How much do the electrons of Cm⁴⁺ repel?

The curium ion Cm⁴⁺ has 92 electrons and a fixed nucleus, with H = Σᵢ(−½∇ᵢ² − 96/rᵢ) + W (continuum, nonrelativistic, atomic units), where W sums 1/rᵢⱼ over 4186 pairs. Bound ⟨W⟩ and ⟨Σ1/rᵢ⟩ in an exact ground state, of energy E.

Bounds are rounded outwards (lower ones down, upper ones up). The gap and percentages come from the printed numbers.

The Hartree–Fock determinant [Rn] 5f⁶ ⁷F gives E ≤ −28389. So for any number t, a lower bound L on H + tW gives, in the ground state, t⟨W⟩ ≥ L − E ≥ L + 28389. Smearing the 92 electrons to Gaussians of width s lowers their repulsion, and their difference from a screening charge (charges q shaped like exp(−r²/a²)) has a positive Coulomb energy. Dropping that square gives Onsager's inequality W ≥ Σᵢu(rᵢ) − D, with u(r) = maxₛ[Σq erf(r/√(a² + s²))/r − 1/(√(2π)s)] and D = ΣΣqq′/√(π(a² + a′²)). That leaves independent electrons, whose lowest levels we add up. At t = 0, (q, a) = (3.8, 0.022), (15.3, 0.081), (38.1, 0.25), (33.6, 0.8) gives D ≤ 10854.62 (the unrounded sum of self-energies near 262, 1153, 2316, 563 and cross terms near 782, 651, 180, 2503, 721, 1723). At a few radii, with one term for each Gaussian and the smeared electron's self-energy last, adding the terms as rounded:

r | best s | u(r) | screened charge 96 − ru
0.01 | 0.011 | 165 + 210 + 172 + 47 − 36 = 558 | 90.4
0.03 | 0.016 | 112 + 200 + 171 + 47 − 25 = 505 | 80.9
0.1 | 0.035 | 38.0 + 136.3 + 161.8 + 47.1 − 11.4 = 371.8 | 58.8
0.3 | 0.082 | 12.7 + 51.0 + 113.4 + 45.0 − 4.9 = 217.2 | 30.8
1 | 0.29 | 3.80 + 15.30 + 38.09 + 30.36 − 1.38 = 86.17 | 9.8
3 | 1.2 | 1.27 + 5.10 + 12.69 + 11.16 − 0.33 = 29.89 | 6.3

Lower bounds on the filled levels of −½∇² − 96/r + u are 1s² −4065.07, 2s² −717.52, 2p⁶ −697.04, 3s² −186.60, 3p⁶ −176.07, 3d¹⁰ −155.92, 4s² −50.30, 4p⁶ −45.28, 4d¹⁰ −35.77, 4f¹⁴ −22.53, 5s² −12.88, 5p⁶ −10.82, 5d¹⁰ −7.15, 6s² −3.49, 6p⁶ −2.89, 5f⁶ −2.79, so E ≥ −17984.88 − 10854.62 ≥ −28840. That gap, 451 or 1.6% of the upper bound's size, gets divided by t, so t can't be small, while a large t distorts the atom.

The ground state's kinetic energy is |E| (virial theorem), so rescaling it gives the sharper 2|E| − t⟨W⟩ ≤ 2√(|E||L|). As |E| − √(|E||L|) grows with |E| here, 28389 may stand for |E|. The table shows both versions.

t | L | ⟨W⟩, plain | ⟨W⟩, rescaled
−1 | −42763 | ≤ 14374 | ≤ 12907
−0.7 | −37892 | ≤ 13576 | ≤ 12598
−0.5 | −34961 | ≤ 13144 | ≤ 12461
−0.3 | −32295 | ≤ 13020 | ≤ 12601
−0.2 | −31067 | ≤ 13390 | ≤ 13089
−0.15 | −30480 | ≤ 13940 | ≤ 13693
−0.07 | −29580 | ≤ 17015 | ≤ 16840
0.07 | −28149 | ≥ 3428 | ≥ 3435
0.15 | −27421 | ≥ 6453 | ≥ 6509
0.2 | −26994 | ≥ 6975 | ≥ 7062
0.3 | −26207 | ≥ 7273 | ≥ 7418
0.5 | −24872 | ≥ 7034 | ≥ 7266
0.7 | −23831 | ≥ 6511 | ≥ 6796

At t = −0.5, with u and D multiplied by 0.5, (q, a) = (2.3, 0.017), (9.6, 0.055), (30.6, 0.15), (49.2, 0.38) gives 0.5D ≤ 7369.96 (the unrounded sum of self-energies near 62.1, 334, 1245, 1271 and cross terms near 216, 263, 168, 1037, 694, 2079) and, per electron, the lower bounds 1s² −4292.04, 2s² −894.28, 2p⁶ −882.94, 3s² −315.82, 3p⁶ −309.31, 3d¹⁰ −296.85, 4s² −143.34, 4p⁶ −139.70, 4d¹⁰ −132.73, 4f¹⁴ −122.92, 5s² −78.58, 5p⁶ −76.58, 5d¹⁰ −72.80, 5f¹⁴ −67.63, so H + tW ≥ −27590.80 − 7369.96 ≥ −34961. Hence ⟨W⟩ ≤ 2(28389 − √(28389 × 34961))/(−0.5) ≤ 12461.

At t = 0.3, with u and D multiplied by 1.3, (q, a) = (4.3, 0.024), (17, 0.093), (36.4, 0.31), (17.4, 1.1) gives 1.3D ≤ 10335.82 (the unrounded sum of self-energies near 400, 1612, 2217, 143 and cross terms near 1116, 738, 99.8, 2805, 393, 813) and, per electron, the lower bounds 1s² −3984.63, 2s² −661.13, 2p⁶ −636.31, 3s² −152.26, 3p⁶ −140.15, 3d¹⁰ −117.04, 4s² −30.79, 4p⁶ −25.62, 4d¹⁰ −16.05, 5s² −4.03, 4f¹⁴ −3.36, 5p⁶ −2.41, 24 at the edge of the continuum −0.01, so H + tW ≥ −15870.80 − 10335.82 ≥ −26207. Hence ⟨W⟩ ≥ 2(28389 − √(28389 × 26207))/0.3 ≥ 7418.

So 7418 ≤ ⟨W⟩ ≤ 12461, around the determinant's 10436. The width is 48% of that value and 11 times the energy gap, and rescaling removed 12% of the plain interval. The virial theorem also gives 96⟨Σ1/rᵢ⟩ = ⟨W⟩ + 2|E|, so ⟨Σ1/rᵢ⟩ is between (7418 + 56778)/96 ≥ 668 and (12461 + 57680)/96 ≤ 731. The determinant has 2 × 95.4 + 2 × 22.7 + 6 × 22.7 + 2 × 9.0 + 6 × 8.9 + 10 × 8.9 + 2 × 4.1 + 6 × 4.0 + 10 × 3.9 + 14 × 3.7 + 2 × 1.9 + 6 × 1.8 + 10 × 1.6 + 6 × 1.2 + 2 × 0.8 + 6 × 0.7 ≈ 699, subshell by subshell. The ratio of repulsion to nuclear attraction, ⟨W⟩/(⟨W⟩ + 2|E|), lies between 0.113 and 0.180.